Exactly solvable pieces for the spin-3/2 Heisenberg model on a bond-depleted kagome lattice, J = (1, 1/2, 1/2, 1/3)

Spins 3/2 sit on an infinite kagome lattice with 2/9 of its bonds removed. Its 2D cell has nine sites (A1, A2, B1, B2, C, D1 to D4), and B2(1,0) is B2 shifted by (1,0) cells. Each cell's 14 bonds form four symmetry classes:
class 1, J₁ = 1: A1–B1, A1–B2, A2–B1, A2–B2(1,0) (making chains)
class 2, J₂ = 1/2: A1–D1, A1–D2, A2–D3(−1,1), A2–D4(0,1) (making three-site paths)
class 3, J₃ = 1/2: C–D1(1,0), C–D2, C–D3, C–D4 (making four-arm stars)
class 4, J₄ = 1/3: B1–B2, B1–B2(1,0) (making chains)
H = Σ J Sᵢ·Sⱼ counts each bond once, with ħ = 1. Bound the ground-state energy per site, e.

Decimal bounds are rounded outwards (lower ones down, upper ones up). Gaps and percentages come from the printed numbers.

Let cₖ be the mean of ⟨S·S⟩ over class k. The classes have 4/9, 4/9, 4/9 and 2/9 bonds per site, so e = (4/9)c₁ + (2/9)c₂ + (2/9)c₃ + (2/27)c₄. An operator inequality on a small piece, averaged over its symmetry copies, constrains c₁, c₂, c₃ and c₄ in any state. Minimizing e under such constraints gives a lower bound. A piece's sites are numbered as listed, and a sum of spins shares its letter with its quantum number.

Single bonds allow −15/4 ≤ c₁, c₂, c₃, c₄ ≤ 9/4, so e ≥ −65/18, with the optimum c = (−15/4, −15/4, −15/4, −15/4).

Stars.
(a) On the three-arm star {A1, B1, B2, D1}, K = S₂+S₃+S₄ and T = S₁+K give S₁·K = (1/2)T(T+1) − (1/2)K(K+1) − 15/8, with minimum −33/4 at (K, T) = (9/2, 3) (next −27/4 at (7/2, 2), then −21/4 at (5/2, 1)). Its bonds 1–2, 1–3 (class 1) and 1–4 (class 2) give 2c₁ + c₂ ≥ −33/4, which the last optimum's −45/4 violates.
(b) The three-arm star {B1, A1, A2, B2} has the levels of (a). Its bonds 1–2, 1–3 (class 1) and 1–4 (class 4) give 2c₁ + c₄ ≥ −33/4, which the last optimum's −45/4 violates.
(c) On the four-arm star {A1, B1, B2, D1, D2}, K = S₂+S₃+S₄+S₅ and T = S₁+K give S₁·K = (1/2)T(T+1) − (1/2)K(K+1) − 15/8, with minimum −21/2 at (K, T) = (6, 9/2) (next −9 at (5, 7/2), then −15/2 at (4, 5/2)). Its bonds 1–2, 1–3 (class 1) and 1–4, 1–5 (class 2) give 2c₁ + 2c₂ ≥ −21/2, which the last optimum's −15 violates.
(d) The four-arm star {C, D2, D3, D4, D1(1,0)} has the levels of (c). Its four bonds of class 3 give 4c₃ ≥ −21/2, which the last optimum's −15 violates.
By (a), (b), (c) and (d), e = (2/27)(2c₁ + c₂) + (2/27)(2c₁ + c₄) + (2/27)(2c₁ + 2c₂) + (1/18)(4c₃) ≥ −11/18 − 11/18 − 7/9 − 7/12 = −31/12, now at c = (−3, −9/4, −21/8, −9/4).

Simplices.
(e) On the triangle {A1, B1, B2}, T = S₁+S₂+S₃ gives S₁·S₂ + S₁·S₃ + S₂·S₃ = (1/2)T(T+1) − 45/8, with minimum −21/4 at T = 1/2 (next −15/4 at 3/2, then −5/4 at 5/2). Its bonds 1–2, 1–3 (class 1) and 2–3 (class 4) give 2c₁ + c₄ ≥ −21/4, which the last optimum's −33/4 violates.
By (a), (c), (d) and (e), e = (2/27)(2c₁ + c₂) + (2/27)(2c₁ + 2c₂) + (1/18)(4c₃) + (2/27)(2c₁ + c₄) ≥ −11/18 − 7/9 − 7/12 − 7/18 = −85/36, now at c = (−3, −9/4, −21/8, 3/4).

Pieces with weighted inner bonds.
(f) On the triangle {A1, B1, B2}, K = S₂+S₃ and T = S₁+K give 2S₁·K + S₂·S₃ = T(T+1) − (1/2)K(K+1) − 15/2, with minimum −39/4 at (K, T) = (2, 1/2) and (3, 3/2) (next −31/4 at (1, 1/2), then −27/4 at (2, 3/2)). Its bonds 1–2, 1–3 (class 1) and 2–3 (class 4), counted with their weights, give 4c₁ + c₄ ≥ −39/4, which the last optimum's −45/4 violates.
(g) On the tailed triangle {A1, D1, B1, B2}, K = S₃+S₄, L = S₂+K and T = S₁+L give 2S₁·L + S₃·S₄ = T(T+1) − L(L+1) + (1/2)K(K+1) − 15/2, with minimum −57/4 at (K, L, T) = (2, 7/2, 2) and (3, 9/2, 3) (next −53/4 at (1, 5/2, 1)). Its bonds 1–3, 1–4 (class 1), 1–2 (class 2) and 3–4 (class 4), counted with their weights, give 4c₁ + 2c₂ + c₄ ≥ −57/4, which the last optimum's −63/4 violates.
By (c), (d), (f) and (g), e = (2/27)(2c₁ + 2c₂) + (1/18)(4c₃) + (1/27)(4c₁ + c₄) + (1/27)(4c₁ + 2c₂ + c₄) ≥ −7/9 − 7/12 − 13/36 − 19/36 = −9/4, now at c = (−3, −9/4, −21/8, 9/4).

Trial states give upper bounds.
Put B1, B2, D1, D2, D3 and D4 down and A1, A2 and C up in every cell. Then 4 of 4, 4 of 4, 4 of 4 and 0 of 2 bonds are antiparallel, so c = (−9/4, −9/4, −9/4, 9/4) and e ≤ −11/6 < −1.8333.
On each antiparallel bond, with i up and j down, now apply exp(−2iθ SˣᵢSʸⱼ), and write s = sin θ, u = cos θ. These gates commute, and a partner of spin S shortens a site's mean spin by u^(2S). Summing 2S over a site's partners gives m = 12 (A1, A2, C) and 6 (B1, B2, D1, D2, D3, D4). With g = uᵐ⁻¹, a gated bond's ⟨S·S⟩ is multiplied by gᵢgⱼ + s(gᵢ + gⱼ), and any other's by u^(2S) for each partner that its ends don't share:
  c₁ = −(9/4)u¹⁶ − (9/4)su⁵ − (9/4)su¹¹
  c₂ = −(9/4)u¹⁶ − (9/4)su⁵ − (9/4)su¹¹
  c₃ = −(9/4)u¹⁶ − (9/4)su⁵ − (9/4)su¹¹
  c₄ = (9/4)u⁶
At s = 0.12, c ≈ (−2.5132, −2.5132, −2.5132, 2.1542) and e ≤ −2.0743.

Each row keeps the pieces above it, except in the last column. Gaps run from the exact fractions above to the −2.0743 of the gated state, relative to its magnitude.
pieces added | inequalities kept for these pieces (the strongest for each left side) | e ≥ | gap | e ≥ from these and single bonds
single bonds | 8 | −3.6112 | 74% | −3.6112
stars | 11 | −2.5834 | 25% | −2.5834
simplices | 1 | −2.3612 | 14% | −3.1667
pieces with weighted inner bonds | 33 | −2.2500 | 8.5% | −2.5000
The last column also rests on:
  for simplices, e = (8/27)c₁ + (2/9)c₂ + (2/9)c₃ + (2/27)(2c₁ + c₄) ≥ −10/9 − 5/6 − 5/6 − 7/18 = −19/6
  for pieces with weighted inner bonds, e = (2/9)c₃ + (1/27)(−c₄) + (1/9)(4c₁ + 2c₂ + c₄) ≥ −5/6 − 1/12 − 19/12 = −5/2
Of the inequalities kept in all rows together, 38 aren't printed above, as no bound in the table needs them.

So −2.2500 ≤ e ≤ −2.0743. The gated state leaves slack 0.4472 in (c), 0.4472 in (d), 1.8514 in (f) and 1.3250 in (g). Multiplied by 2/27, 1/18, 1/27 and 1/27, that is 19%, 14%, 39% and 28% of the gap of 0.1757. With e ≤ −2.0743, the inequalities above force −3.000 ≤ c₁ ≤ −1.064; c₂ ≤ −1.459; −2.625 ≤ c₃ ≤ −1.834; c₄ ≥ −2.494.

Varying J₄ alone also uses:
  2c₄ ≥ −6, from equal weights on the two-arm star {B1, B2, B2(1,0)}
  4c₁ + 4c₂ + c₄ ≥ −75/4, from weights 2 (1–2, 1–3, 1–4, 1–5) and 1 (4–5) on the 5-site piece {A1, D1, D2, B1, B2}
  4c₁ + 4c₂ + 3c₄ ≥ −93/4, from weights 3 (4–5) and 2 (1–2, 1–3, 1–4, 1–5) on the 5-site piece {A1, D1, D2, B1, B2}
  8c₁ + 8c₂ + 3c₄ ≥ −153/4, from weights 4 (1–2, 1–3, 1–4, 1–5) and 3 (4–5) on the 5-site piece {A1, D1, D2, B1, B2}
  14c₁ + 8c₄ ≥ −69/2, from weights 4 (1–2, 1–3, 1–4, 1–5) and 3 (2–3, 4–5) on the bow tie {B1, A1, B2, A2, B2(1,0)}
The bound is then a broken line:
J₄ | optimal c | e ≥
0 to 1/2 | (−3, −9/4, −21/8, 9/4) | −29/12 + (1/2)J₄
1/2 to 23/28 | (−29/12, −9/4, −21/8, −1/12) | −233/108 − (1/54)J₄
23/28 to 53/56 | (−57/28, −69/28, −21/8, −3/4) | −57/28 − (1/6)J₄
53/56 to 37/28 | (−25/28, −20/7, −21/8, −11/4) | −407/252 − (11/18)J₄
37/28 to 2 | (−3/4, −45/16, −21/8, −3) | −37/24 − (2/3)J₄